A lower bound worked in full for H₂CSiH⁻ with its H1–C–Si–H3 dihedral at 55°, (4e, 3o)

The model geometry is planar Cs, with these bond lengths in Å: Si–C 1.77; C–H1 1.10; C–H2 1.10; Si–H3 1.57. Angles: H1–C–Si 127°, H2–C–Si 121°, H3–Si–C 98°. Dihedral: H1–C–Si–H3 0°. From there the two halves turn rigidly about Si–C, until the dihedral H1–C–Si–H3 is 55°. H is the Coulomb Hamiltonian of 4 electrons in the 3 natural orbitals of a singlet CASSCF/def2-SVP solution, with 10 inner orbitals kept full.

Orbitals (main atomic weights):
1: on Si; Si 3s 52%, Si 3p 39%
2: π(Si–C); C 2p 58%, Si 3p 39%
3: π*(Si–C); Si 3p 58%, C 2p 39%

With E_pq = Σ_σ a†_pσ a_qσ, and leaving out the constant energy of the nuclei and inner orbitals, H = Σ h_pq E_pq + ½ Σ (pq|rs)(E_pq E_rs − δ_qr E_ps). The integrals below, rounded to whole millihartrees (mEh), define this finite model, whose lower bounds say nothing about the continuum. Those not related to them by permutation symmetry are zero.
h₁₁ = −1077, h₂₂ = −927, h₃₃ = −804, h₁₂ = −19, h₂₃ = 12
(11|11) = 396, (22|22) = 365, (33|33) = 344, (11|22) = 266, (11|33) = 295, (22|33) = 343
(12|12) = 22, (13|13) = 43, (23|23) = 101
(11|12) = −11, (11|13) = 6, (11|23) = 43, (12|13) = 20, (12|22) = 8, (12|23) = −9, (12|33) = 7, (13|22) = −6, (13|23) = 7, (13|33) = 2, (22|23) = −68, (23|33) = −40

Enclose its lowest singlet energy E by a trial state and a certificate short enough to check.

Energy bounds are rounded outwards (lower ones down, upper ones up), and floors on eigenvalues are rounded down. Gaps come from the printed energies.

The determinant Φ with occupations |220⟩ has E₀ = 2h₁₁ + 2h₂₂ + (11|11) + (22|22) + 4(11|22) − 2(12|12) = −2227. These orthogonal functions have its spin:
E₃₂²Φ/2, with coupling to Φ (23|23) = 101, lies −2h₂₂ + 2h₃₃ − (22|22) + (33|33) − 4(11|22) + 4(11|33) + 2(12|12) − 2(13|13) = 299 above it
E₃₁²Φ/2, with coupling to Φ (13|13) = 43, lies −2h₁₁ + 2h₃₃ − (11|11) + (33|33) − 4(11|22) + 4(22|33) + 2(12|12) − 2(23|23) = 644 above it
On Φ and these, H − E₀ has the lower triangle [0; 101, 299; 43, 22, 644]. The coefficients 1, −0.3, −0.05 give E ≤ −2227 − 35.72/1.0925 ≤ −2259.69. Full CI, which is numerically exact, gives E ≤ −2259.706, so the correlation energy E₀ − E is 32.706 mEh.

On 4 electrons, H is a sum over pairs of K = (h + h′)/3 + v, where h and h′ act on the pair's two electrons and v is their repulsion. A singlet has on average 3 singlet and 3 triplet pairs. Each costs at least K's lowest eigenvalue for its spin (the D condition). The normalized pair 11 has 2×(−1077)/3 + 396 = −322.0, and 12 has (−1077 − 927)/3 + 266 ± 22. Here are K's blocks, as rounded lower triangles, each with a floor on its eigenvalues that was proved by exact elimination.
Singlet 11, 12, 13, 22, 23, 33: [−322.0; −24.5, −380.0; 8.5, 67.0, −289.0; 22.0, 2.4, −12.7, −253.0; 28.3, −15.0, 7.7, −90.5, −133.0; 43.0, 9.9, 2.8, 101.0, −50.9, −192.0] ≥ −423.8
Triplet 12, 13, 23: [−424.0; 27.0, −375.0; −3.0, −6.3, −335.0] ≥ −436.0
So E ≥ −3×423.8 − 3×436.0 = −2579.4, a gap of 977% of the correlation energy.

Holes give the Q condition. The full shell has the Fock elements F₁₁ = −1077 + 396 + 2×266 − 22 + 2×295 − 43 = 376, F₂₂ = −927 + 365 + 2×266 − 22 + 2×343 − 101 = 533, F₃₃ = −804 + 344 + 2×295 − 43 + 2×343 − 101 = 672, F₁₂ = −15, F₁₃ = 5 and F₂₃ = −30, and the energy tr(h + F) = −1227. Its 2 holes have −F for h and the same repulsion, and form one singlet pair.
Singlet 11, 12, 13, 22, 23, 33: [−356.00; 5.66, −621.00; 1.41, 93.00, −710.00; 22.00, 32.53, −12.73, −701.00; 28.28, −20.00, 29.00, −53.74, −761.00; 43.00, 9.90, −4.24, 101.00, −14.14, −1000.00] ≥ −1032.71
So E ≥ −1227 − 1032.71 = −2259.71, which is exact but for rounding, since any state of one pair is allowed.